Relaxation rate of a kinetically constrained spin chain

In equilibrium the sites of an infinite chain independently hold 0 or 1, with probabilities 1/4 and 3/4. Site i is redrawn at rate 1 in the surroundings 0·01, 1·01, 1·10, 1·11 and at rate 2 in the surroundings 0·11 (the dot is site i), and is frozen otherwise. Bound the generator's gap Δ.

All bounds are rounded outwards (lower ones down, upper ones up). The percentage width comes from the printed bounds, as does the percentage after “at least”, which is rounded down.

Minus the generator is H = Σhᵢ, where hᵢ = g(1 − average over site i), and the rate g depends on the context, which is written with a dot for that site. A site with 11 on its right is always mobile, so that string can spread to free any site, and only constants are invariant.

On 2 free sites (in parentheses) between fixed ones, the nonzero blocks of H are
0(00,01)01 (and 2 more with this spectrum): [[3,−3], [−1,1]]/4, eigenvalues 0, 1
0(00,01,10,11)10: [[3,0,−3,0], [0,6,0,−6], [−1,0,4,−3], [0,−2,−1,3]]/4, characteristic polynomial x(16x³ − 64x² + 75x − 24), eigenvalues 0, 0.523, 1.35, 2.13
0(00,01,10,11)11: [[9,−6,−3,0], [−2,8,0,−6], [−1,0,4,−3], [0,−2,−1,3]]/4, characteristic polynomial x(16x³ − 96x² + 173x − 96), eigenvalues 0, 1.13, 1.65, 3.22
1(00,01,10,11)01 (and 1 more with this spectrum): [[3,−3,0,0], [−1,4,0,−3], [0,0,3,−3], [0,−1,−1,2]]/4, eigenvalues 0, 1/2, 1, 3/2
1(00,01,10,11)11: [[9,−6,−3,0], [−2,5,0,−3], [−1,0,4,−3], [0,−1,−1,2]]/4, characteristic polynomial x(x − 1)(4x² − 16x + 13), eigenvalues 0, 1, (4 − √3)/2, (4 + √3)/2

On 3 free sites, the slowest blocks of H are
0(000,001,010,011,100,101,110,111)01: [[3,−3,0,0,0,0,0,0], [−1,4,0,0,0,−3,0,0], [0,0,3,−3,0,0,0,0], [0,0,−1,7,0,0,0,−6], [0,0,0,0,3,−3,0,0], [0,−1,0,0,−1,5,0,−3], [0,0,0,0,0,0,3,−3], [0,0,0,−2,0,−1,−1,4]]/4, characteristic polynomial x(x − 1)(16x³ − 44x² + 31x − 6)(16x³ − 68x² + 81x − 27), eigenvalues 0, 0.328, 0.568, 0.642, 1, …
1(000,001,010,011,100,101,110,111)01: [[3,−3,0,0,0,0,0,0], [−1,4,0,0,0,−3,0,0], [0,0,6,−3,0,0,−3,0], [0,0,−1,4,0,0,0,−3], [0,0,0,0,3,−3,0,0], [0,−1,0,0,−1,5,0,−3], [0,0,−1,0,0,0,4,−3], [0,0,0,−1,0,−1,−1,3]]/4, characteristic polynomial x(x − 1)²(256x⁵ − 1536x⁴ + 3392x³ − 3360x² + 1449x − 216), eigenvalues 0, 0.323, 0.566, 1 (×2), 1.23, …

A short certificate, checked exactly, is M = 0.33{h₁,h₂} + 0.31{h₂,h₃} + 0.36{h₃,h₄} + 0.64{h₁,h₃} + 0.36{h₂,h₄} + {h₁,h₄} + ΣᵢΣ_P aᵢ(P) g(P) Pᵢ ≥ 0, where h = Σg(P) P, with one projector P for each context:
context | g | a₁, a₂, a₃, a₄ | g − Σa
0·01 | 1 | 0.11, 0.25, 0.21, 0.17 | 0.26
0·11 | 2 | 1, 0.3, 0.5, −0.06 | 0.26
1·01 | 1 | 0.15, 0.25, 0.25, 0.09 | 0.26
1·10 | 1 | 0.01, 0.2, 0.4, 0.13 | 0.26
1·11 | 1 | 0.22, −0.02, 0.49, 0.05 | 0.26
The anticommutators have total weight 1 at each distance up to 3, as in H², and farther terms commute and have products ≥ 0. So the translates of M add up to at most H² − 0.26H, and Δ ≥ 0.26.

Upper bounds. A test function Σₓe^(ikx)uₓ gives Δ ≤ f/S, its Dirichlet form over its variance, per site. Below, [w] is 1 where the string w occurs and 0 elsewhere. For u = [10] at k = π, f sums probability × rate × |change|² over one direction of each move that contributes: 0(1→0)01 9/256 × 1/4 × 1; 1(1→0)01 27/256 × 1/4 × 4; 1(1→0)1 27/64 × 1/4 × 1. S is the Fourier sum of the covariances at all distances, and both come from unrounded values. The best few distinct bounds from each length of string, with k the best multiple of π/2 or π/3 for each u:
u | mean | covariance at distance 0, 1, … | k | S | f | Δ ≤
[0] | 1/4 | 3/16 | 0 | 3/16 | 99/512 | 33/32
[10] | 3/16 | 39/256, −9/256 | π | 57/256 | 225/1024 | 75/76
[11] | 9/16 | 63/256, 27/256 | 0 | 117/256 | 513/1024 | 57/52
[000] | 1/64 | 63/4096, 15/4096, 3/4096 | 0 | 99/4096 | 117/4096 | 13/11
[101] | 9/64 | 495/4096, −81/4096, 27/4096 | π | 711/4096 | 819/4096 | 91/79
[0000] | 1/256 | 255/65536, 63/65536, 15/65536, 3/65536 | 0 | 417/65536 | 117/16384 | 156/139
[00000] | 1/1024 | 0.000976, 0.000243, 0.0000601, 0.0000143, … | 0 | 1695/1048576 | 117/65536 | 624/565
[000000] | 1/4096 | 0.000244, 0.0000610, 0.0000152, 3.76×10⁻⁶, … | 0 | 6813/16777216 | 117/262144 | 832/757
Optimizing u on 2, 3, 7, 9 sites (2, 4, 64, 256 parameters, 0.6 s) gives Δ ≤ 0.951, 0.853, 0.660, 0.627 at k = π, π, 0, 0.

Lower bounds. Let εₘ be the least nonzero level of m consecutive terms with the worst fixed boundary. Terms more than 2 apart commute, so their products are ≥ 0, and ‖h‖ ≤ 2. Squaring the block and adding its translates, as Knabe did, then gives Δ ≥ (mεₘ − 2² × 2)/(m − 2), which no length below makes positive. More flexibly, a semidefinite program makes Σᵢⱼhᵢhⱼ/(m − |i − j|) − γΣhᵢ/m + Y⊗1 − 1⊗Y ≥ 0 on the block, where Y acts on the excited states of m − 1 terms, within each class of strings that they connect. Over all translates Y cancels and only distant products are missing, so H² ≥ γH and Δ ≥ γ.
m | largest matrix | εₘ ≥ | that boundary | unknowns in Y | γ | seconds
3 | 8 | 0.3232 | 1…01 | 33 | fails (≈ −0.028) | 0.04
4 | 16 | 0.2604 | 0…01 | 181 | 0.478 | 0.1
5 | 32 | 0.3248 | 1…01 | 789 | 0.508 | 0.5
6 | 64 | 0.3248 | 1…01 | 3285 | 0.508 | 9
7 | 128 | 0.3248 | 0…01 | – | not run | 0.06
8 | 256 | 0.3248 | 0…01 | – | not run | 0.3

What mattered at m = 5. Each version of that inequality is limited by a worst block state (uncertified), whose products at distance 0, 1, … add up to about the best γ, in units of its energy. With Y = 0 it has 13, <1, 58, 1, 28% of its energy on successive terms, whereas Y forces equal shares.
version | % of its energy in the leading contexts | products by distance | γ
Y = 0 | 1·01: 45, 0·01: 37, 0·11: 12, 1·11: 4, the rest: 2 | 1.1189, −0.0547, −1.1110, 0.0509, 0.0155 | 0.0195
no products beyond distance 2 | 0·01: 52, 1·10: 21, 0·11: 13, 1·11: 10, the rest: 4 | 1.131, −0.265, −0.676 | 0.190
full | 1·10: 51, 1·01: 32, 0·01: 8, 1·11: 7, the rest: 2 | 1.018, −0.506, −0.007, 0.003, 0.0001 | 0.508

So 0.508 ≤ Δ ≤ 0.627, a width of 19% of the upper bound. The level ε₈ ≤ 0.3249, with ≈0, ≈0, ≈0, ≈0, <1, 37, 41, 22% of its energy on successive terms (averaged over its degenerate states), lies at least 36% below Δ: the ends put it inside the bulk gap.